Sums of squares for a spin-½ chain with XIX, XIZ and ZZ terms

Each site n ∈ ℤ has a spin ½, with Pauli matrices Xₙ, Yₙ, Zₙ, and

H = Σₙ [XₙXₙ₊₂ + 0.75 XₙZₙ₊₂ − 0.25 ZₙZₙ₊₁].

Bound the ground-state energy per site, e, by writing H as a constant plus squares.

Bounds are rounded outwards (lower ones down, upper ones up). Gaps come from the printed numbers.

Term by term, e ≥ −2. Anticommuting terms do better: (X₁X₃ + 0.75X₁Z₃ − 0.25Z₁Z₂)² = 1.625, so e ≥ −√1.625 ≥ −1.275.

A square A†A has a nonnegative mean, and a Pauli string's lies in [−1, 1]. Write ≃ for equality once summed over translates.
A = 5 − 2Z₁Z₂ + 4X₁X₃ + 2X₁Z₃ has A†A = 49 − 20Z₁Z₂ + 40X₁X₃ + 20X₁Z₃.
B = 5 + 2X₁Z₃ + 4X₃X₅ + 2X₃Z₅ has B†B = 49 + 20X₁Z₃ + 40X₃X₅ + 20X₃Z₅ ≃ 49 + 40X₁X₃ + 40X₁Z₃.
The summand of H is then ≃ 0.0125 A†A + 0.0125 B†B − 1.225, so e ≥ −1.225.

A better choice:
C = 7Y₃ − 3iZ₃Z₄ + 2iX₁X₃ − 7iX₁Z₃ − iX₃Z₅ has C†C = 112 + 42X₃Z₄ + 98X₁X₃ + 28X₁Z₃ − 14Z₃Z₅ + 42X₁Z₄ − 4X₁Z₅ ≃ 112 + 42X₁Z₂ + 98X₁X₃ + 28X₁Z₃ − 14Z₁Z₃ + 42X₁Z₄ − 4X₁Z₅.
D = 9 − Z₂Z₃ − Z₃Z₄ + 3X₁Z₃ + 7X₃X₅ + 3X₃Z₅ has D†D = 150 − 6X₁Z₂ − 18Z₂Z₃ − 18Z₃Z₄ + 54X₁Z₃ + 2Z₂Z₄ + 126X₃X₅ + 54X₃Z₅ − 6X₁Z₄ ≃ 150 − 6X₁Z₂ − 36Z₁Z₂ + 126X₁X₃ + 108X₁Z₃ + 2Z₁Z₃ − 6X₁Z₄.
The summand of H is then ≃ 0.001 C†C + 0.0067 D†D − 1.117 − 0.0018 X₁Z₂ − 0.0088 Z₁Z₂ + 0.0578 X₁X₃ − 0.0016 X₁Z₃ + 0.0006 Z₁Z₃ − 0.0018 X₁Z₄ + 0.004 X₁Z₅, so e ≥ −1.1934, after subtracting the sizes of the leftover strings.

Matrix-product states of bond dimension χ give e ≤ −1.1335 (χ = 2) and −1.1353 (χ = 4 to 32). From its unrounded means, the best has ⟨C†C⟩ = 14.8 and ⟨D†D⟩ = 2.5. With their weights these contribute 0.0148 + 0.0168 = 0.0316 to its excess of about 0.0581 over −1.1934, and the leftover strings the rest. The best product state found has −1.1250, which puts the correlation energy at about 0.0103. Gaps to −1.1353 below are fractions of that.

A semidefinite program finds the best squares built from all strings, of limited length, in a window of sites, with leftover terms of H bounded by their size:

most factors | most sites spanned | window | strings | e ≥ | gap | time
1 | 1 | 4 | 13 | −1.478 | 33× | 0.02 s
1 | 1 | 12 | 37 | −1.478 | 33× | 0.04 s
2 | 2 | 4 | 40 | −1.273 | 13× | 0.03 s
2 | 2 | 10 | 112 | −1.265 | 13× | 0.2 s
2 | 3 | 6 | 100 | −1.147 | 114% | 0.2 s
3 | 3 | 4 | 112 | −1.273 | 13× | 0.1 s
3 | 3 | 6 | 208 | −1.1408 | 53% | 0.9 s
2 | 3 | 10 | 184 | −1.1415 | 60% | 1 s
3 | 3 | 8 | 304 | −1.1404 | 50% | 4 s
3 | 4 | 6 | 397 | −1.1401 | 47% | 4 s

So −1.1401 ≤ e ≤ −1.1353. The lower bound comes from the row (3, 4, 6), by a separate certificate that is not printed.

uncertified mean | best row's optimum | trial state
XₙXₙ₊₂ | −0.875 | −0.886
XₙZₙ₊₂ | −0.332 | −0.314
ZₙZₙ₊₁ | 0.067 | 0.056
XₙZₙ₊₁ | −0.023 | −0.019
ZₙZₙ₊₂ | 0.021 | −0.039
XₙZₙ₊₃ | −0.008 | −0.003
XₙZₙ₊₄ | 0.283 | 0.291